How low can the lattice energy of rigid-ion Ba₂V₂S₇ be, over all crystal structures?

Ions are modelled as classical hard spheres with central point charges: Ba²⁺ of radius 1.4 Å, V⁵⁺ of radius 0.45 Å and S²⁻ of radius 1.85 Å. Two ions that don't overlap have the energy Z_i Z_j/r, with r in Å, so the unit is e²/(4πε₀ Å), about 14.4 eV. The radii only define a model, which needn't reproduce a real compound. Bound E₀, the infimum of the Ewald energy per formula unit over all periodic arrangements with the composition Ba₂V₂S₇, at any density and with any cell.

Bounds are rounded outwards (lower ones down, upper ones up). Gaps come from the printed bounds.

Onsager spreads each charge over its ion's surface. By Newton's theorem no pair energy changes, and the total with the self-energies Z²/(2R) is a nonnegative field energy. So E₀ ≥ −(8/1.4 + 50/0.45 + 28/1.85)/2 ≈ −(5.7143 + 111.1111 + 15.1351)/2 ≥ −66.0. Shells of like sign may overlap, since that only lowers their repulsion. So the cations' shells can grow by δ if the anions' shrink by δ. The best δ solves 8/(1.4 + δ)² + 50/(0.45 + δ)² = 28/(1.85 − δ)², and δ = 0.88 gives E₀ ≥ −(8/2.28 + 50/1.33 + 28/0.97)/2 ≈ −(3.5088 + 37.594 + 28.866)/2 ≥ −35.0.

The contact distances are Ba–Ba 2.8, Ba–V 1.85, Ba–S 3.25, V–V 0.9, V–S 2.3, S–S 3.7, and the radius ratios are 0.76 and 0.24. Each structure type (or its antitype) below has its free parameters tuned within a range and is shrunk until ions touch. Only the nearest shells are listed.
type | S around Ba | S around V | touching, to 0.5% | volume (Å³) | E, at most
pyrochlore | 2 at 3.25, 6 at 4.01 | 6 at 2.76, 6 at 5.23 | Ba–S, S–S | 423 | −23.61
The first is Fd-3m (origin choice 1) with a = 15.01, Ba at (5/8, 5/8, 5/8), V at (1/8, 1/8, 1/8), S at (0.175, 0, 0) and (1/2, 1/2, 1/2).
The pyrochlore type lies 11.39 above the better smearing bound. No shells overlap in it, so all of that is field energy.

More generally, replace each pair energy by a smooth h_ij(r) that is no larger beyond contact. If the matrix of Fourier transforms ĥ_ij(k) is positive semidefinite, the sum of h over all pairs and self-pairs is a sum of squares over k, so E₀ ≥ −[2h_BaBa(0) + 2h_VV(0) + 7h_SS(0)]/2. A semidefinite program takes h_ij as a Gaussian-smoothed pair energy plus a polynomial in r² times a Gaussian, and interval arithmetic verifies it. Its dual is the relaxed optimum, a set of neighbour shells (uncertified, and counted only above 0.02 neighbours) that no crystal need have. Gaps are relative to the best lattice energy found.
method | S touching Ba | S touching V | h_BaBa(0), h_VV(0), h_SS(0) | lower bound | gap | seconds (per Gaussian width)
ionic radii | – | – | 2.857, 55.556, 2.162 | −66.0 | 180% | –
shifted radii | – | – | 1.754, 18.797, 4.124 | −35.0 | 48% | –
degree 3 | 0 | 7.23 | 1.478, 13.228, 4.055 | −28.90 | 22% | 1.9
degree 7 | 2.34 | 6.25 | 1.415, 13.178, 3.867 | −28.13 | 19% | 2.9
degree 15 | 2.34 | 6.18 | 1.4025, 13.1230, 3.8674 | −28.07 | 19% | 5.8
degree 23 | 2.34 | 6.18 | 1.402, 13.123, 3.867 | −28.06 | 19% | 8.4
So −28.06 ≤ E₀ ≤ −23.61.

nearest shells | relaxed optimum | pyrochlore type
Ba around Ba | 5.04 at 7.52, 7.8 at 9.14 | 6 at 5.31, 12 at 9.19
V around Ba | 2.75 at 5.30, 1.27 at 8.16 | 6 at 5.31, 6 at 7.51
S around Ba | 2.34 at 3.25, 7.56 at 5.86 | 2 at 3.25, 6 at 4.01
V around V | 7.91 at 4.41, 5.68 at 5.44 | 6 at 5.31, 12 at 9.19
S around V | 6.18 at 2.30, 27.4 at 4.91 | 6 at 2.76, 6 at 5.23
S around S | 12.3 at 3.70, 14.2 at 5.72 | 3.43 at 3.72, 3.43 at 4.08
Without the hard cores between like charges, the bound falls to −31.34, and the optimum has S–S pairs at 2.58.